Sums of squares for the gap of a 5-state chain with a matrix-product ground state

On an infinite chain with the states |0⟩, |1⟩, |2⟩, |3⟩, |4⟩, Ω has amplitudes ⋯A(s₁)A(s₂)⋯, where
A(0) = [[0,0,0], [0,0,0], [0,0,1]]
A(1) = [[0,1,0], [0,0,−1], [2,0,0]]
A(2) = [[0,1,0], [0,0,1], [2,0,0]]
A(3) = [[0,0,1], [1,0,0], [0,1,0]]
A(4) = [[0,0,1], [−1,0,0], [0,−1,0]]
In H = Σhᵢ, each h projects 2 adjacent sites on the kernel of their density matrix in Ω. Bound the bulk gap Δ.

All bounds are rounded outwards (lower ones down, upper ones up). The percentage after “at least” comes from the printed bounds, and is rounded down.

The entries of A(s₁)A(s₂) give the 2-site states that occur in Ω:
(1,1): |13⟩ − |14⟩ + |23⟩ − |24⟩ + 2|31⟩ + 2|32⟩ + 2|41⟩ + 2|42⟩
(1,2): |33⟩ − |34⟩ + |43⟩ − |44⟩
(1,3): −|11⟩ + |12⟩ − |21⟩ + |22⟩ + |30⟩ + |40⟩
(2,1): −2|11⟩ − 2|12⟩ + 2|21⟩ + 2|22⟩
(2,2): −|13⟩ + |14⟩ + |23⟩ − |24⟩ + |31⟩ + |32⟩ − |41⟩ − |42⟩
(2,3): −|10⟩ + |20⟩ + |33⟩ + |34⟩ − |43⟩ − |44⟩
(3,1): 2|01⟩ + 2|02⟩ + |33⟩ − |34⟩ − |43⟩ + |44⟩
(3,2): |03⟩ − |04⟩ + 2|11⟩ + 2|12⟩ + 2|21⟩ + 2|22⟩
(3,3): |00⟩ + 2|13⟩ + 2|14⟩ + 2|23⟩ + 2|24⟩ − |31⟩ + |32⟩ + |41⟩ − |42⟩
They span 9 of 25 dimensions. Products of length 2 span all 3×3 matrices and 3 sites have exactly 9 zero-energy states. So on any longer stretch those differ only by their end indices, and Ω is the infinite chain's only one. The range of h, split into the parts P that it does not mix, is the orthogonal complement, spanned by these orthogonal vectors (squared norms in brackets):
P₁: φ₁ = |13⟩ + |14⟩ − |23⟩ − |24⟩ (4); φ₂ = |31⟩ − |32⟩ + |41⟩ − |42⟩ (4); φ₃ = 2|00⟩ − |13⟩ − |24⟩ − |31⟩ + |41⟩ (8); φ₄ = 2|13⟩ − 2|14⟩ + 2|23⟩ − 2|24⟩ − |31⟩ − |32⟩ − |41⟩ − |42⟩ (20); φ₅ = 2|00⟩ + |13⟩ − 2|14⟩ − 2|23⟩ + |24⟩ + |31⟩ + 2|32⟩ − |41⟩ − 2|42⟩ (24); φ₆ = 4|00⟩ + |13⟩ + |14⟩ + |23⟩ + |24⟩ + 3|31⟩ − 3|32⟩ − 3|41⟩ + 3|42⟩ (56)
P₂: φ₇ = |01⟩ − |02⟩ (2); φ₈ = |10⟩ + |20⟩ (2); φ₉ = |10⟩ − |20⟩ + |33⟩ + |34⟩ (4); φ₁₀ = |01⟩ + |02⟩ − |33⟩ + |34⟩ + |43⟩ − |44⟩ (6); φ₁₁ = |10⟩ − |20⟩ − |33⟩ − |34⟩ − 2|43⟩ − 2|44⟩ (12)
P₃: φ₁₂ = |03⟩ + |04⟩ (2); φ₁₃ = |30⟩ − |40⟩ (2); φ₁₄ = |11⟩ − |12⟩ − |21⟩ + |22⟩ (4); φ₁₅ = 2|03⟩ − 2|04⟩ − |11⟩ − |21⟩ − |30⟩ − |40⟩ (12); φ₁₆ = 2|03⟩ − 2|04⟩ + |11⟩ − 2|12⟩ + |21⟩ − 2|22⟩ + 3|30⟩ + 3|40⟩ (36)

The transfer map E(X) = ΣA(s)XA(s)ᵀ is [[0,2,2], [2,0,2], [8,2,1]] on X₁₁,X₂₂,X₃₃ and [[0,0,0], [2,0,0], [4,0,0]] on X₁₂,X₂₃,X₃₁ (likewise transposed). From (x + 3)(x + 2)x⁶(x − 6) = 0 its top eigenvalue is λ = 6, with left eigenvector L = diag(13, 7, 8) and right R = diag(1, 1, 2). The next in modulus is −3, so the correlation length is 1.44.

Upper bound. Superpose, with phases zˣ = e^(ikx), the states in which site x has B in place of A, where B(0) = 0, B(1) = 4e₃₁, B(2) = 4e₃₁, B(3) = 2e₂₁ + e₃₂, B(4) = −2e₂₁ − e₃₂ in matrix units eᵢⱼ. A term of H feels only the copies with B under it, and each φ with N ≠ 0 contributes:
φ | N = ⟨φ|BA + zAB⟩ | tr(N†LNR)/‖φ‖²
φ₃ | (−4+2z)e₂₂ − 6e₃₃ | 179/2 − 14 cos k
φ₅ | (12−6z)e₂₂ − 6e₃₃ | 153/2 − 42 cos k
φ₆ | 4e₃₃ | 32/7
φ₉ | 4e₂₃ | 56
φ₁₀ | −4e₃₁ | 64/3
φ₁₁ | 4e₂₃ | 56/3
φ₁₅ | (−8+4z)e₃₂ | 160/3 − (128/3) cos k
φ₁₆ | (−8+4z)e₃₂ | 160/9 − (128/9) cos k
The sum 21274/63 − (1016/9) cos k, over λ²tr(LR) = 1296, is the energy per site: 1577/4536 at k = π. Less their component 43/54 along Ω, copies 0,1,2,3 sites apart overlap by 0.884, −0.585, 941/2916, −125/729, and the Fourier sum of all overlaps is the squared norm per site, 1655/486. So Δ ≤ 0.103. The single mode Σₓe^(ikx)(Oₓ − ⟨O⟩)Ω with O = |2⟩⟨3| and k = 0 gives 0.445. Optimizing B on 1, 2, 3 sites (36, 180, 900 parameters, 5 s) gives Δ ≤ 0.0961, 0.0791, 0.0786 at k = π.

Lower bounds. Let εₘ be the least nonzero level of m consecutive terms with open ends. Terms more than 1 apart commute, so their products are ≥ 0, and ‖h‖ ≤ 1. Squaring the block and adding its translates, as Knabe did, then gives Δ ≥ (mεₘ − 1)/(m − 1), which no length below makes positive. More flexibly, a semidefinite program makes Σᵢⱼhᵢhⱼ/(m − |i − j|) − γΣhᵢ/m + Y⊗1 − 1⊗Y ≥ 0 on the block, where Y acts on the excited states of m − 1 terms, within each class of strings that they connect. Over all translates Y cancels and only distant products are missing, so H² ≥ γH and Δ ≥ γ.
m | largest matrix | εₘ ≥ | unknowns in Y | γ | seconds
2 | 42 | 0.0803 | 51 | fails (≈ −0.54) | 0.06
3 | 209 | 0.0825 | 2301 | fails (≈ −0.011) | 6

So Δ ≤ 0.0786, and none of these lower bounds is positive. The level ε₃ exceeds Δ by at least 4.9%. A ring of 6 sites has gap 0.0772 (uncertified).